A band-filling lower bound for the infinite-U Hubbard model on the square lattice of coupled ladders at n = 1/2

Spin-½ electrons move on an infinite two-dimensional lattice with sites A and B in each cell, and the operators c are projected so that no site is doubly occupied. Each cell's bonds, with the far end's cell offset in brackets, are of three types:
  α (in ladders): A–B, with t = 1
  β (in ladders): A–A(0,1), B–B(0,1), with t = 1
  γ (between ladders): B–A(1,0), with t = 0.8
Each site has four bonds.

  H = −Σ_bonds t T_ij,

with T_ij = Σ_σ (c†_iσ c_jσ + h.c.) and n_i = n_i↑ + n_i↓. There are n = 1/2 electrons per site, or 1 per cell, and e is the ground-state energy per site. How well does Pauli's principle for the projected operators bound e?

Bounds are rounded outwards (lower ones down, upper ones up), and a tiny safety margin can shift even round values. Gaps and percentages come from the printed numbers.

All sites are equivalent, so a ground state averaged over lattice symmetries and spin rotations has ⟨n_iσ⟩ = 1/4. The projected operators obey {c_iσ, c†_jσ} = δ_ij (1 − n_i,−σ), so a level ε of the hopping matrix holds at most 3/4 of an electron of each spin. For any μ,
  e ≥ 0.5μ + 2 avg f(ε), with f = min(0, τ) and τ = (3/4)(ε − μ),
where avg is the mean over the levels.

At wave vector k the levels solve ε² + (4 cos k₂)ε + 0.36 − 1.6 cos k₁ + 2 cos 2k₂ = 0. Let w sum the products of t over the walks of j steps from A to each site. By j:
    1: 1 on A(0,−1), B, A(0,1); 0.8 on B(−1,0). Σw² = 3.64.
    2: 3.64 on A; 2 on B(0,−1), B(0,1); 1.6 on B(−1,−1), B(−1,1); 1 on A(0,−2), A(0,2); 0.8 on A(−1,0), A(1,0). Σw² = 29.6496.
    3: 8.28 on B; 7.92 on A(0,−1), A(0,1); 6.912 on B(−1,0); 3 on B(0,−2), B(0,2); 2.4 on B(−1,−2), A(−1,−1), A(−1,1), B(−1,2), A(1,−1), A(1,1); 1 on A(0,−3), A(0,3); 0.8 on B(1,0); 0.64 on B(−2,0). Σw² ≈ 297.40.
    4: 29.6496 on A; 21.12 on B(0,−1), B(0,1); 18.048 on B(−1,−1), B(−1,1); 13.84 on A(0,−2), A(0,2); 12.224 on A(−1,0), A(1,0); 4.8 on 4 sites; 4 on B(0,−3), B(0,3); 3.2 on 4 sites; 2.56 on B(−2,−1), B(−2,1); 1 on A(0,−4), A(0,4); 0.64 on A(−2,0), A(2,0). Σw² ≈ 3285.7.
The moment M_j = avg ε^j is (−1)^j w at the start, and M_2j = Σw². So M_2 = 3.64, M_4 = 29.6496, M_6 ≈ 297.40 and M_8 ≈ 3285.7, and odd ones vanish. Numbers marked ≈ are rounded from exact fractions, which the later steps use.

A site's |t| add up to 3.8, so x = ε/3.8 lies in [−1, 1], and any polynomial p(x) ≤ f there gives a bound. It suffices that p ≤ 0 and p ≤ τ, which exact root isolation confirms. The mean of x^j is M_j/3.8^j, shown rounded where it is long.
  μ = −0.7: τ = 0.75ε + 0.525, p = −1.332x² + 0.934x − 0.165, and −0.35 + 2(−0.165 − 1.332 × 91/361) gives e ≥ −1.3516.
  μ = −1.4: τ = 0.75ε + 1.05, p = −0.408x⁴ + 0.969x³ − 0.745x² + 0.202x − 0.019, and −0.7 + 2(−0.019 − 0.745 × 91/361 − 0.408 × 0.14220) gives e ≥ −1.2297.
  μ = −1.1: τ = 0.75ε + 0.825, p = 0.79x⁶ − 1.148x⁵ − 0.736x⁴ + 1.987x³ − 1.058x² + 0.173x − 0.01, and −0.55 + 2(−0.01 − 1.058 × 91/361 − 0.736 × 0.14220 + 0.79 × 0.098772) gives e ≥ −1.1567.
For the last, with each entry rounded from its exact value:
ε | τ | f | p
−3.8 | −2.025 | −2.025 | −2.026
−2.85 | −1.313 | −1.313 | −1.393
−1.9 | −0.600 | −0.600 | −0.607
−0.95 | 0.113 | 0 | −0.152
0 | 0.825 | 0 | −0.010
0.95 | 1.538 | 0 | −0.006
1.9 | 2.250 | 0 | −0.009
2.85 | 2.963 | 0 | −0.002
3.8 | 3.675 | 0 | −0.002

Upper bounds come from trial states. Uncorrelated sites, filled at random, have energy 0. A Fermi sea with one fixed spin direction on each site (a net spin of 0.25 per site) gives e ≤ −0.7757. Separate strips holding 7/8 of the bonds, in matrix-product states of bond dimension 120, give e ≤ −0.8218. A gap is the distance from a lower bound to −0.8218, relative to the energy 0.8218 gained over the uncorrelated sites.

Higher degrees use longer walks:
highest degree allowed | μ | lower bound | gap | seconds
2 | −0.7 | −1.3516 | 64% | 0.1
4 | −1.4 | −1.2297 | 50% | 0.1
6 | −1.1 | −1.1567 | 41% | 0.1
8 | −0.94 | −1.1185 | 36% | 0.1
12 | −0.83 | −1.0962 | 33% | 0.2
16 | −0.79 | −1.0884 | 32% | 0.2
24 | −0.82 | −1.0808 | 32% | 0.5

Without the projection, the degree-24 bound on the free band is −1.2603, a gap of 53%. The table's last row closes 41% of that.

Anderson's bound instead spreads one cell of H − μN over equivalent terms of an operator h on the sites A00 B00 A01 B01 B02 A11, numbered from 1, and takes its lowest level over all particle numbers. Sites are named by position, so B10 is site B of cell (1,0). The best weights, at μ = 0.18, round to
  h = −0.2 T_12 − 0.8 T_34 − 0.18 T_13 − 0.97 T_24 − 0.85 T_45 − 0.8 T_46 + 0.06 n_1 − 0.1 n_2 − 0.09 n_3 − 0.08 n_4 − 0.08 n_5 − 0.07 n_6.
With 0, 1, 2, … electrons the lowest levels are about 0.00, −1.81, −2.344, −2.377, −2.30, −2.00, −0.36. The proved minimum gives e ≥ [−2.3771 + 0.18]/2 ≥ −1.0986. A separate certificate, not shown, has less rounded coefficients, and its own minimum over all particle numbers gives −1.0985.
Below, n varies, and new upper bounds are from mean-field states.
n | no projection | degree 24 | cluster | upper bound
1/8 | −0.4323 | −0.4295 | −0.4751 | −0.3885
1/4 | −0.7812 | −0.7590 | −0.8464 | −0.6263
1/2 | −1.2603 | −1.0808 | −1.0985 | −0.8218
3/4 | −1.4981 | −0.9517 | −0.8195 | −0.6263
7/8 | −1.5494 | −0.6626 | −0.4751 | −0.3885
The cluster beats the degree-24 bound at n = 3/4 and 7/8.

Result: −1.0808 ≤ e ≤ −0.8218, a gap of 32%. The lower bound comes from band filling at degree 24, by a separate certificate that is not shown. The best mean-field energy found, −0.7757, is too high by 0.0461 to 0.3051.